Four bosons in a triple well, in one dimension

Four bosons (ħ = m = 1) move in the continuum on the whole line, in the potential v(x) = −7 exp(−(x + 2.5)²/0.5625) − 6.5 exp(−x²/0.5625) − 6 exp(−(x − 2.5)²/0.5625). They have the softened dipolar repulsion w(r) = 1/(r² + 0.5625)^(3/2). E is the lowest level, and E′ the second level.

Bounds, including those on v, orbital energies and Onsager's cost, are rounded outwards (lower ones down, upper ones up). Gaps and the percentage recovered come from the printed numbers.

Cutting the line at ±6 with Neumann conditions can only lower E, and v ≥ −0.001 outside. With one, two, three or four particles out there, their repulsion dropped and the rest bounded as below, the energy is at least −13.166 − 0.001 = −13.167, −9.218 − 2 × 0.001 = −9.220, −4.847 − 3 × 0.001 = −4.850 or −4 × 0.001 = −0.004. So a lower bound for |x| < 6 holds on the whole line, up to −13.167.

Inside the cuts, orbitals 1 to 7 have energies of at least −4.847, −4.442, −4.030, −1.540, −1.153, −0.672, 0.101. Dropping w gives E ≥ −4 × 4.847 = −19.388.

Onsager: w is positive definite, so the four particles with countercharges 1.2, 1 and 0.8 at −2.5, 0 and 2.5 have energy ≥ 0, self-terms included. In place of their repulsion, v gains 1.2w(|x + 2.5|) + w(|x|) + 0.8w(|x − 2.5|), at a cost of ½(4 + 1.2² + 1² + 0.8²)w(0) + 2w(2.5) + 0.96w(5) ≤ 8.512. The new levels inside the cuts give E ≥ −4 × 2.614 − 8.512 = −18.968, recovering 14% of w's effect (about 3.03).

A preliminary trial state gives E ≤ −16.35. Bazley's inequality w ≥ P[P(w + c)⁻¹P]⁻¹P − c holds for any projection P and shift c > 0. If P keeps the orbital products with energy under the cutoff −16.35 + 6c, all others stay at or above −16.35, and a finite matrix gives the bound. Projected singly, the pairs in the orbitals (1,1,1,1), even or odd under exchange, would trade means for harmonic means:
pair | number | ⟨w⟩ | 1/⟨1/(w + 0.2)⟩ − 0.2
(1,1) even | 6 | 1.610 | 1.241
First order is about −19.388 + 6 × 1.610 ≈ −9.728. The cutoff −15.15 keeps 22 states and gives −16.654. The best trial state's main configurations in the first eight orbitals have these uncertified weights.
orbitals | energy | in that matrix's lowest state | in the best trial state (hard-wall orbitals)
(1,1,2,3) | −2 × 4.847 − 4.442 − 4.030 = −18.166 | 0.9520 | 0.9452
(1,1,2,2) | −2 × 4.847 − 2 × 4.442 = −18.578 | 0.0224 | 0.0203
(1,1,1,3) | −3 × 4.847 − 4.030 = −18.571 | 0.0180 | 0.0174
(1,1,3,3) | −2 × 4.847 − 2 × 4.030 = −17.754 | 0.0056 | 0.0053
(1,2,3,7) | −4.847 − 4.442 − 4.030 + 0.101 = −13.218 | left out | 0.0024
(1,2,2,3) | −4.847 − 2 × 4.442 − 4.030 = −17.761 | 0.0008 | 0.0012
(2,3,4,4) | −4.442 − 4.030 − 2 × 1.540 = −11.552 | left out | 0.0010
all others | – | 0.0012 | 0.0072

Rayleigh–Ritz with walls at ±6 gives upper bounds, and gaps are relative to w's effect, 3.03.
c | cutoff | Neumann states | lower | upper | gap | time
0.2 | −15.15 | 22 | −16.66 | −16.31 | 12% | 30 ms
0.5 | −13.35 | 53 | −16.56 | −16.31 | 8.3% | 30 ms
1 | −10.35 | 144 | −16.429 | −16.353 | 2.5% | 50 ms
2 | −4.35 | 742 | −16.381 | −16.363 | 0.59% | 0.21 s
At the fixed cutoff −10.35, c = 0.05 gives −16.550, c = 0.5 gives −16.459, c = 1 gives −16.429 and c = 1.1 gives only the omitted states' −10.35 − 6 × 1.1 = −16.95. Altogether −16.381 ≤ E ≤ −16.363.

The same method encloses the other states.
state | bound without w (inside the cuts) | main orbitals and weight | lower | upper | minus E
second level | −18.983 | (1,2,2,3), 94% | −15.928 | −15.912 | [0.435, 0.469]
third level | −18.578 | (1,2,3,3), 94% | −15.580 | −15.564 | [0.783, 0.817]

Other repulsions give:
w | E | E′ − E
0.1/(r² + 0.5625)^(3/2) | [−18.5181, −18.5167] | [0.1285, 0.1319]
0.25/(r² + 0.5625)^(3/2) | [−17.8035, −17.7991] | [0.0804, 0.0881]
0.5/(r² + 0.5625)^(3/2) | [−17.2663, −17.2596] | [0.3946, 0.4143]
1.5/(r² + 0.5625)^(3/2) | [−15.548, −15.503] | [0.424, 0.511]